Bounds on the magnetization curve of the spin-1/2 Heisenberg antiferromagnet on a modulated simple cubic lattice, J = (1, 1, 1/3, 1/2)

Spins 1/2 sit on an infinite simple cubic lattice with a periodic pattern of couplings. Its 3D cell has two sites (A1, A2), and A2(0,1,0) is A2 shifted by (0,1,0) cells. Each cell's six bonds form four symmetry classes:
class 1, J₁ = 1: A1–A2 (making dimers)
class 2, J₂ = 1: A1–A2(0,1,0), A1–A2(−1,0,−1) (making chains)
class 3, J₃ = 1/3: A1–A2(0,0,−1), A1–A2(−1,1,0) (making chains)
class 4, J₄ = 1/2: A1–A2(−1,1,−1) (making dimers)
H = Σ J Sᵢ·Sⱼ − h Σ Sᶻᵢ counts each bond once, with ħ = 1. Bound the ground-state energy per site e at every h ≥ 0, and the field h* at which all spins become polarized.

Decimal bounds and ranges are rounded outwards (lower ends down, upper ends up). Gaps and the trial energy's size come from the rounded bounds.

Let c₁, c₂, c₃, c₄ be the mean of ⟨S·S⟩ over each class, and m that of ⟨Sᶻ⟩. Then e = (1/2)c₁ + c₂ + (1/3)c₃ + (1/4)c₄ − hm. A piece with total spin T has Tᶻ ≤ T, so any rising line under its levels, plotted against T, is an operator inequality in Tᶻ. Averaged over the piece's symmetry copies, it holds for these means in any state. S₁, S₂, … are a piece's spins as listed, and a sum of spins shares its letter with its quantum number.

The bond A1–A2 has levels −3/4, 1/4 at T = 0, 1, so c₁ ≥ max[−3/4, 2m − 3/4].
The bond A1–A2(0,1,0) likewise gives c₂ ≥ max[−3/4, 2m − 3/4].
The bond A1–A2(0,0,−1) likewise gives c₃ ≥ max[−3/4, 2m − 3/4].
The bond A1–A2(−1,1,−1) likewise gives c₄ ≥ max[−3/4, 2m − 3/4].
(a) On the four-arm star {A1, A2, A2(0,1,0), A2(0,0,−1), A2(−1,0,−1)}, K = S₂+S₃+S₄+S₅ and T = S₁+K give S₁·K = (1/2)T(T+1) − (1/2)K(K+1) − 3/8. Its lowest level for each T is −1, −3/2, 1 at T = 1/2, 3/2, 5/2, and Tᶻ averages to 5m. So
  c₁ + 2c₂ + c₃ ≥ max[−3/2, (25/2)m − 21/4].
(b) On the square {A1, A1(0,1,0), A2(0,1,0), A2(−1,1,−1)} (opposite corners first), K = S₁+S₂, L = S₃+S₄ and T = K+L give K·L = (1/2)T(T+1) − (1/2)L(L+1) − (1/2)K(K+1). Its lowest level for each T is −2, −1, 1 at T = 0, 1, 2, and Tᶻ averages to 4m. So
  c₁ + 2c₂ + c₄ ≥ max[−2, 4m − 2, 8m − 3].

Minimizing e under these, with c₁ ≤ 1/4, c₂ ≤ 1/4, c₃ ≤ 1/4, c₄ ≤ 1/4 and |m| ≤ 1/2, gives a broken line:
h | optimal c₁, c₂, c₃, c₄ | optimal m | e ≥
0 to 5/6 | 1/4, −3/4, −1/4, −3/4 | 0 | −43/48
5/6 to 7/6 | 0, −1/2, −1/2, −1/2 | 1/8 | −19/24 − (1/8)h
7/6 to 19/6 | −3/8, −3/8, −3/8, −1/8 | 3/16 | −23/32 − (3/16)h
19/6 to 25/6 | −1/4, −1/4, −1/4, −1/4 | 1/4 | −25/48 − (1/4)h
above 25/6 | 1/4, 1/4, 1/4, 1/4 | 1/2 | 25/48 − (1/2)h
As e is concave in h, and its slope is at least −1/2, only the corners need proof, each by a positive combination of the inequalities:
  h = 0: e = (1/12)c₄ + (1/3)(c₁ + 2c₂ + c₃) + (1/6)(c₁ + 2c₂ + c₄) ≥ −1/16 − 1/2 − 1/3 = −43/48
  h = 5/6: e = (1/12)(c₄ − 2m) + (1/3)(c₁ + 2c₂ + c₃) + (1/6)(c₁ + 2c₂ + c₄ − 4m) ≥ −1/16 − 1/2 − 1/3 = −43/48
  h = 7/6: e = (1/12)(c₃ − 2m) + (1/4)(c₁ + 2c₂ + c₃) + (1/4)(c₁ + 2c₂ + c₄ − 4m) ≥ −1/16 − 3/8 − 1/2 = −15/16
  h = 19/6: e = (1/4)(c₁ − 2m) + (1/2)(c₂ − 2m) + (1/3)(c₃ − 2m) + (1/4)(c₁ + 2c₂ + c₄ − 4m) ≥ −3/16 − 3/8 − 1/4 − 1/2 = −21/16
  h = 25/6: e = (1/2)(c₁ − 2m) + (c₂ − 2m) + (1/3)(c₃ − 2m) + (1/4)(c₄ − 2m) ≥ −3/8 − 3/4 − 1/4 − 3/16 = −25/16

Trial states give upper bounds. In the cone state the spins have azimuth 0° at A1, 180° at A2 in every cell, and one polar angle θ. So e ≤ −(25/48) sin²θ + (25/48) cos²θ − (1/2)h cos θ, which is least at cos θ = (6/25)h, up to 1.
State 1 has A1 down and the rest up: c₁ = −1/4, c₂ = −1/4, c₃ = −1/4, c₄ = −1/4 and m = 0, so e ≤ −25/48.
State 2 has all spins up: c₁ = 1/4, c₂ = 1/4, c₃ = 1/4, c₄ = 1/4 and m = 1/2, so e ≤ 25/48 − (1/2)h.

The pieces are added one at a time below. Gaps are relative to 0.520, the size of the trial energy at h = 0. The last column is what the inequalities allow once e is at most the trial energy, before that is rounded.
h | e ≥ from bonds | with (a) | with (b) | e ≤ | gap | m over its saturated value
0 | −1.563 | −0.980 | −0.896 | −0.520 (state 1) | 72% | ≤ 0.50
1 | −1.563 | −1.021 | −0.917 | −0.580 (cone) | 65% | ≤ 0.62
2 | −1.563 | −1.157 | −1.094 | −0.760 (cone) | 64% | ≤ 0.74
3 | −1.563 | −1.344 | −1.282 | −1.060 (cone) | 43% | 0.15 to 0.86
4 | −1.563 | −1.532 | −1.521 | −1.480 (cone) | 7.9% | 0.40 to 0.98

Above h = 25/6 the lower bound equals the polarized state's energy, so h* ≤ 25/6 < 4.167. The cone is lower than that state up to h = 25/6. So h* = 25/6 exactly.